A donor with 11 nuclei, in a field

An electron spin 1/2 has H = 50 Sᶻ + Σ A S·I (model values, MHz) with 1 × ⁷⁵As (I = 3/2, A = 30), 4 × ²⁹Si (I = 1/2, A = 24) and 6 × ²⁹Si (I = 1/2, A = 4). Bound the lowest energy E at M = Sᶻ + Σ Iᶻ = −4, 0 and 2.

Bounds are rounded outwards (lower ones down, upper ones up), and the pieces' minima and the coefficients in Hψ/ψ are rounded down. Gains and percentages come from the printed bounds.

A star of bonds has no sign problem, so by Perron–Frobenius each group's total spin K is maximal in the lowest state, K = (3/2, 2, 3). Give each a piece A S·K + βSᶻ − μm, with m = Sᶻ + Kᶻ. These sum to H − μM if Σβ = 50 + 2μ, and then E ≥ μM + the sum of their minima. Their lower Breit–Rabi levels are −A/4 − μm − ½√(A²(K+½)² + 2Aβm + β²), or AK/2 ± β/2 − μm in the stretched states m = ±(K+½). With μ = 0, β = (30, 19, 1) gives E ≥ −47.187 − 42.500 − 8.366 = −98.053 at every M.

Barta's bound is E ≥ min Hψ/ψ for any ψ > 0, with the off-diagonal elements made negative. View a group as 2K qubits with n up, and take ψ = Π zⁿ. To the diagonal energy, flip-flops add −Σ|A|z(2K − n)/2 with the electron up, and −Σ|A|n/(2z) with it down.

M = −4. The basis state Sᶻ = 1/2, Kᶻ = (−3/2, −2, −1) gives E ≤ (50 − 30×3/2 − 24×2 − 4×1)/2 = −23.5. With μ = −4 the minima are:
  A = 30, β = 15, at m = −1: −7.5 − 4 − ½√(60² − 900 + 15²) ≥ −38.542
  A = 24, β = 18, at m = −3/2: −6 − 6 − ½√(60² − 1296 + 18²) ≥ −37.633
  A = 4, β = 9, at m = −5/2: −1 − 10 − ½√(14² − 180 + 9²) ≥ −15.925
So E ≥ −38.542 − 37.633 − 15.925 + 16 = −76.1. With z = (0.72, 0.5, 0.059), Hψ/ψ is at least:
  electron up, Σn = 2: −84.608 + 25.8n₁ + 18n₂ + 2.118n₃, least at (0, 0, 2): −80.372
  electron down, Σn = 3: 27.5 − 35.834n₁ − 36n₂ − 35.899n₃, least at (0, 3, 0): −80.5
So E ≥ −80.5 by Barta. Diagonalizing 16 states certifies [−59.553, −59.552], with ⟨Kᶻ⟩ ≈ (−0.37, −0.72, −2.86).

M = 0. The basis state Sᶻ = −1/2, Kᶻ = (3/2, 2, −3) gives E ≤ −(50 + 30×3/2 + 24×2 − 4×3)/2 = −65.5. With μ = −2.8 the minima are:
  A = 30, β = 12, at m = 1: −7.5 + 2.8 − ½√(60² + 720 + 12²) ≥ −38.107
  A = 24, β = 16, at m = 3/2: −6 + 4.2 − ½√(60² + 1152 + 16²) ≥ −37.184
  A = 4, β = 16.4, at m = −5/2: −1 − 7 − ½√(14² − 328 + 16.4²) ≥ −13.852
So E ≥ −38.107 − 37.184 − 13.852 = −89.143. With z = (1.3, 1.3, 1), Hψ/ψ is at least:
  electron up, Σn = 6: −160.4 + 34.5n₁ + 27.6n₂ + 4n₃, least at (0, 0, 6): −136.4
  electron down, Σn = 7: 27.5 − 26.539n₁ − 21.231n₂ − 4n₃, least at (3, 4, 0): −137.041
So E ≥ −137.041 by Barta. Diagonalizing 38 states certifies [−76.028, −76.027], with ⟨Kᶻ⟩ ≈ (1.32, 1.76, −2.68).

M = 2. The basis state Sᶻ = −1/2, Kᶻ = (3/2, 2, −1) gives E ≤ −(50 + 30×3/2 + 24×2 − 4×1)/2 = −69.5. With μ = −2 the minima are:
  A = 30, β = 17, at m = 1: −7.5 + 2 − ½√(60² + 1020 + 17²) ≥ −40.533
  A = 24, β = 11, at m = 3/2: −6 + 3 − ½√(60² + 792 + 11²) ≥ −36.590
  A = 4, β = 18, at m = −3/2: −1 − 3 − ½√(14² − 216 + 18²) ≥ −12.718
So E ≥ −40.533 − 36.590 − 12.718 − 4 = −93.841. With z = (1.62, 2.27, 18.6), Hψ/ψ is at least:
  electron up, Σn = 8: −432.56 + 39.3n₁ + 39.24n₂ + 39.2n₃, least at (0, 2, 6): −118.88
  electron down, Σn = 9: 27.5 − 24.26n₁ − 17.287n₂ − 2.108n₃, least at (3, 4, 2): −118.644
So E ≥ −118.88 by Barta. Diagonalizing 31 states certifies [−79.910, −79.909], with ⟨Kᶻ⟩ ≈ (1.35, 1.80, −0.74).

Each bound's distance from the upper end of E's enclosure, relative to that end's gain below the basis state. The last two bounds optimize a log ψ that is quadratic in the n's:
M | gain | pieces | Barta | quadratic, lower | quadratic, upper
−4 | 36.052 | 46% | 58% | −59.626 (0.21%) | −59.552 (<0.01%)
0 | 10.527 | 125% | 580% | −78.06 (19%) | −75.987 (0.38%)
2 | 10.409 | 134% | 374% | −82.98 (30%) | −79.814 (0.91%)